O(4) quantum rotors on the four-dimensional hypercubic lattice

Each site of the infinite four-dimensional hypercubic lattice has a unit vector n with 4 components, whose squared angular momentum L² has levels l(l + 2). A site has 8 neighbours.
H = ½ Σ L_i² − ¼ Σ_⟨ij⟩ n_i·n_j.
Bound the ground-state energy per site, e.

Bounds are rounded outwards (lower ones down, upper ones up). Gaps come from the printed bounds.

Write the coupling as −n·γn, where the matrix γ has 1/8 on bonds. Then −1 ≤ γ ≤ 1, and dropping L² gives e ≥ −1. Next give each bond the share |γ_ij| of its ends' kinetic energy. Its ground state is rotation invariant, and there it is |γ_ij| times the pendulum L² − 2 cos θ, with cos θ = n_i·n_j, which is tridiagonal on the zonal harmonics C_l, since cos θ C_l = ((l + 2)C_(l+1) + l C_(l−1))/(2l + 2). Its off-diagonal entries are negative, so putting any positive numbers in place of the C_l bounds it by the least ratio of a row's value to its C_l. Successive ratios C_l/C_(l−1) = 0.157, 0.0809, 0.0534, 1, 1, … give at least −0.3143. The shares add up to ½ per site, so e ≥ −0.1572.

Completing a square gives L_i² ≥ div F_i − F_i² for any tangent field F_i. For a matrix B = b(γ), let F_i be the part of (Bn)_i tangent to the sphere, and s = n_i·(Bn)_i. Then L_i² ≥ 3(B_ii − s) + s² − (Bn)_i², and s² − 3s ≥ −9/4. What is left of H is a quadratic form in unit vectors, which its extreme eigenvalue bounds, so
e ≥ (3/2) tr b − 9/8 − ½ max(b² + 2γ),
with the trace taken per site and the maximum over −1 ≤ γ ≤ 1. Closed walks give tr γ² = 8/8² = 1/8, tr γ⁴ = 168/8⁴ and tr γ⁶ = 5120/8⁶, while tr γ = tr γ³ = tr γ⁵ = 0.
b = 1.703 − 0.587γ has tr b = 1.703 and b² + 2γ = 2.900209 + 0.000678γ + 0.344569γ² ≤ 3.2455, so e ≥ −0.1933.
b = 1.616 − 0.638γ − 0.194γ² has tr b = 1.59175 and b² + 2γ = 2.611456 − 0.062016γ − 0.219964γ² + 0.247544γ³ + 0.037636γ⁴ ≤ 2.6154, so e ≥ −0.0451.
b = 1.588 − 0.63γ − 0.164γ² − 0.072γ³ has tr b = 1.5675 and b² + 2γ = 2.521744 − 0.00088γ − 0.123964γ² − 0.022032γ³ + 0.117616γ⁴ + 0.023616γ⁵ + 0.005184γ⁶ ≤ 2.5218, so e ≥ −0.0347.
The spherical model's b = √(2.429 − 2γ) has tr b ≥ 1.54059 by Gauss quadrature, so e ≥ −0.0287.

From above, independent rotors with |ψ|² = exp(κ cos θ) have ⟨cos θ⟩ = m(κ) = I₂(κ)/I₁(κ) and energy (3/8)κm − m². No κ that was tried goes below 0. Let h = 2γn. The Jastrow state |ψ|² = exp(½β Σ n·h) has, by parts, the energy ((3/8)β − ½)⟨n·h⟩. Take β = 0.62. Given the neighbours, n·h has the mean |h|m(β|h|). As m(x)/x falls, |h| ≤ 2, and ⟨h²⟩ ≥ 1/2 by Griffiths' inequality, ⟨n·h⟩ ≥ ¼m(1.24) ≥ 0.07296, and e ≤ −0.0195. If |ψ|² is the distribution of the directions of correlated Gaussian vectors, the bound is only −0.0164.

The table collects the lower bounds, by the degree of b. Gaps to −0.0195 are relative to the best trial state's |e|, 0.0195.
method | e ≥ | gap | seconds
single bonds | −0.1572 | 706% | –
degree 1 | −0.1933 | 891% | 0.002
degree 2 | −0.0451 | 131% | 0.003
degree 3 | −0.0347 | 78% | 0.004
degree 5 | −0.0292 | 50% | 0.006
degree 8 | −0.0287 | 47% | 0.02
square root | −0.0287 | 47% | 0.05
So −0.0287 ≤ e ≤ −0.0195. Second-order perturbation theory gives −(4 × 1/16)/12 ≈ −0.0208, which isn't excluded. Spin waves give −1 + 3/2 × 1.389 ≈ 1.08, above a trial state.
The structure factor S(k) averages to n² = 1 over the zone. For k ≠ 0, reflection positivity caps each component's susceptibility at 1/ε, with ε = 2(1 − γ(k)), and its double commutator with H is 3/4. So S(k) ≤ ½√(12/ε), whose average is at most ½√12 × 0.757. That is 1.32, which doesn't prove long-range order.

With N components, the coupling scaled as N(N − 1), and the better lower bound's gap relative to the size of the upper bound:
N | factor | e ≥ (bonds) | e ≥ (square root) | e ≤ | state | gap
2 | 1/6 | −0.0267 | −0.0083 | −0.0033 | Jastrow | 152%
3 | 1/2 | −0.0791 | −0.0163 | −0.0098 | Jastrow | 66%
5 | 5/3 | −0.2600 | −0.0446 | −0.0324 | Jastrow | 38%
9 | 6 | −0.9304 | −0.1435 | −0.1157 | Jastrow | 24%
16 | 20 | −3.082 | −0.453 | −0.397 | Gaussian | 14%
32 | 248/3 | −12.684 | −1.808 | −1.694 | Gaussian | 6.7%